³²P in Elliott's model with pairing: Casimir bounds

³²P is modelled as seven protons and nine neutrons in the sd shell, a finite basis of six oscillator orbitals, outside ¹⁶O. In MeV,
H = −0.05 Q·Q − 0.2 P,
where Q = Σ √(16π/5) r²Y₂ is Elliott's quadrupole operator within the shell (oscillator length 1), and P is isovector pairing, which has the eigenvalue 6 on one fully coherent L = S = 0 pair. Bound the ground-state energy E.

After allowing for any numerical error, bounds are rounded outwards (lower ones down, upper ones up). Gaps come from the printed numbers.

E is at least the sum of the terms' separate minima, which group theory bounds. Q·Q = 4C − 3L(L + 1) ≤ 4C, with the SU(3) Casimir C = λ² + μ² + λμ + 3λ + 3μ. The orbital symmetry is a Young diagram of 16 boxes, with at most four columns (for the four spin–isospin states), the first two holding at least 9. Its greatest C comes from giving its rows to orbitals (n_z, n_x, n_y) in an extreme order, with λ = Σ(n_z − n_x) and μ = Σ(n_x − n_y). For [4 4 4 3 1],
4·(2,0,0) + 4·(1,1,0) + 4·(0,2,0) + 3·(1,0,1) + (0,1,1) = (15, 13, 4), so (λ, μ) = (2, 9) and C = 136.
Another order gives 4·(2,0,0) + 4·(1,1,0) + 4·(1,0,1) + 3·(0,2,0) + (0,1,1) = (16, 11, 5), so (λ, μ) = (5, 6) and C = 124.
The best eight of the twelve diagrams are:
diagram | quanta | (λ, μ) | C | −0.2 C
[4 4 4 3 1] | (15, 13, 4) | (2, 9) | 136 | −27.2
[4 4 4 2 2] | 4·(2,0,0) + 4·(1,1,0) + 4·(0,2,0) + 2·(1,0,1) + 2·(0,1,1) = (14, 14, 4) | (0, 10) | 130 | −26
[4 4 3 3 2] | 4·(2,0,0) + 4·(1,1,0) + 3·(1,0,1) + 3·(0,2,0) + 2·(0,1,1) = (15, 12, 5) | (3, 7) | 109 | −21.8
[4 4 4 2 1 1] | 4·(2,0,0) + 4·(1,1,0) + 4·(0,2,0) + 2·(1,0,1) + (0,1,1) + (0,0,2) = (14, 13, 5) | (1, 8) | 100 | −20
[4 4 3 3 1 1] | 4·(2,0,0) + 4·(1,1,0) + 3·(1,0,1) + 3·(0,2,0) + (0,1,1) + (0,0,2) = (15, 11, 6) | (4, 5) | 88 | −17.6
[4 4 3 2 2 1] | 4·(2,0,0) + 4·(1,1,0) + 3·(0,2,0) + 2·(1,0,1) + 2·(0,1,1) + (0,0,2) = (14, 12, 6) | (2, 6) | 76 | −15.2
[4 3 3 3 3] | 4·(2,0,0) + 3·(1,1,0) + 3·(1,0,1) + 3·(0,2,0) + 3·(0,1,1) = (14, 12, 6) | (2, 6) | 76 | −15.2
[4 3 3 3 2 1] | 4·(2,0,0) + 3·(1,1,0) + 3·(1,0,1) + 3·(0,2,0) + 2·(0,1,1) + (0,0,2) = (14, 11, 7) | (3, 4) | 58 | −11.6

The SO(5) quasi-spin Casimir gives P = (16 − v)(14 − v)/8 + [t(t + 1) − T(T + 1)]/2, when v nucleons of isospin t are unpaired. For T ≥ 1, its greatest values are 25 at (v, t, T) = (0, 0, 2), 21 at (2, 1, 1), 20 at (2, 0, 1), 19 at (2, 1, 2) and 18 at (0, 0, 4). Together, E ≥ −27.2 − 0.2·25 = −32.2 MeV.

The density-matrix conditions DQG (⟨O†O⟩ ≥ 0 for O quadratic in the nucleon operators) and T1, T2 (⟨O†O + OO†⟩ ≥ 0 for cubic O), averaged over isospin with ⟨T²⟩ ≥ 2, treat the terms together. The caps Q·Q ≤ 544 and P ≤ 25 can be added to them. Gaps to the best upper bound are shares of the quadrupole energy's cap, 27.2 MeV, and the relaxations' means are uncertified.
method | bound | gap | ⟨Q·Q⟩ | ⟨P⟩ | time
separate minima | ≥ −32.20 | 10% | – | – | –
DQG | ≥ −40.16 | 40% | 701.47 | 25.43 | 70 ms
DQG, caps | ≥ −32.20 | 10% | 544.00 | 25.00 | 70 ms
DQG, T1, T2 | ≥ −34.27 | 18% | 614.54 | 17.68 | 0.7 s
DQG, T1, T2, caps | ≥ −31.88 | 9.3% | 544.00 | 23.35 | 0.8 s
Hartree–Fock | ≤ −26.07 | – | 479.57 | 10.49 | 0.2 s
diagonalization | ≤ −29.36 | – | 536.79 | 12.62 | 3 s

The DQG optimum exceeds Q·Q's cap by 157.47 and P's cap by 0.43. Adding one cap alone raises its bound to −32.61 for Q·Q, and the other changes nothing to these digits. With T1 and T2, the optimum exceeds Q·Q's cap by 70.54. Bounding only the mean of T² admits states of lower isospin, for which these caps needn't hold. In the best trial state, the terms fall short of their caps by 0.05·(544 − 536.79) ≈ 0.36 MeV (Q·Q) and 0.2·(25 − 12.62) ≈ 2.48 MeV (P). In all, −31.88 ≤ E ≤ −29.36 MeV, with the lower bound from the row for DQG, T1, T2 and caps, whose own certificate isn't printed. Since no other term can pass its cap, the ground state has ⟨Q·Q⟩ ≥ (29.36 − 0.2·25)/0.05 ≥ 487.